Two strictly correlated electrons in a triple dot

In the continuous plane, the density ρ is a sum of normalized Gaussians ∝ exp(−a|r − R|²) with centres R on the z axis: weight 0.7 with a = 1 at z = 0, weight 0.6 with a = 4 at z = 2.5 and weight 0.7 with a = 0.5 at z = 5.5. At distance d the two electrons repel with 1/d. V is the least mean repulsion of any plan, a joint distribution of their positions with density ρ.

Bounds on V are rounded outwards (lower ones down, upper ones up). Percentages come from the printed numbers.

Let s be the distance from the z axis. Each electron has ⟨z⟩ = 2.675, a variance of 5.87 in z, and ⟨s²⟩ = 0.563. The mean d² is at most 4(5.87 + 0.563), which would need a fixed centre of mass. As 1/d is falling and convex in d², V ≥ 0.197, which misses by 17% of V (in percentages, the best upper bound below stands for V). Independent electrons would repel by 0.700 (uncertified).

Putting them on opposite sides of the axis keeps ρ and maximizes d² = (z − z′)² + (s + s′)², which leaves a transport problem in the half-plane of (z, s). On a mesh, a plan that pairs cells gives an upper bound. A bilinear Kantorovich potential with u(r) + u(r′) ≤ 1/d everywhere gives V ≥ ∫ρu. Both allow for the curvature of 1/d, at most 2/d³, inside the cells, and for the density beyond the mesh.
cells | V ≥ | V ≤ | gap/V | time
18×6 | 0.2228 | 0.2417 | 7.9% | 0.2 s
30×10 | 0.2351 | 0.2394 | 1.8% | 0.6 s
48×16 | 0.23741 | 0.23867 | 0.53% | 6 s
72×24 | 0.23794 | 0.23847 | 0.22% | 79 s
108×36 | 0.238130 | 0.238379 | 0.10% | 810 s

Moving the dots, with their shapes fixed (72×24 cells):
centres | V ≥ | V ≤
0, 0.625, 1.375 | 0.5137 | 0.5163
0, 1.25, 2.75 | 0.3923 | 0.3939
0, 3.75, 8.25 | 0.1688 | 0.1691

The rest is uncertified, from the finest mesh. For an electron at a given z, the table has the density per unit length, the mean number to its left, its partner's mean position and distance, u on and off the axis, and half the Hartree potential on the axis, which an independent partner would give. Only the potentials' slopes are comparable.
z | per length | number to the left | partner's z | distance | u, s = 0 | u, s = 0.6 | ½v_H
−1 | 0.15 | 0.06 | 2.6 | 3.7 | 0.045 | 0.040 | 0.54
0 | 0.39 | 0.35 | 4.1 | 4.3 | 0.118 | 0.114 | 0.81
1 | 0.15 | 0.64 | 5.3 | 4.7 | 0.160 | 0.156 | 0.69
2 | 0.26 | 0.75 | 5.9 | 4.1 | 0.211 | 0.202 | 0.98
3 | 0.26 | 1.26 | −0.3 | 3.5 | 0.200 | 0.189 | 0.96
4 | 0.09 | 1.35 | 0.1 | 4.3 | 0.130 | 0.125 | 0.57
5 | 0.25 | 1.52 | 0.5 | 4.8 | 0.081 | 0.079 | 0.60
6 | 0.25 | 1.78 | 2.0 | 4.2 | 0.038 | 0.035 | 0.56
7 | 0.09 | 1.95 | 2.4 | 4.7 | −0.015 | −0.017 | 0.39

The plan has a correlation coefficient of −0.41 along the axis and −0.69 across it. Its mean d² is 18.50, against the limit of 25.7, and d has mean 4.267 and spread 0.54. With 0.67 electrons below z = 1.25, both lie on one side of it with probability 0.33; the least possible is 0.33, and independence gives 0.55.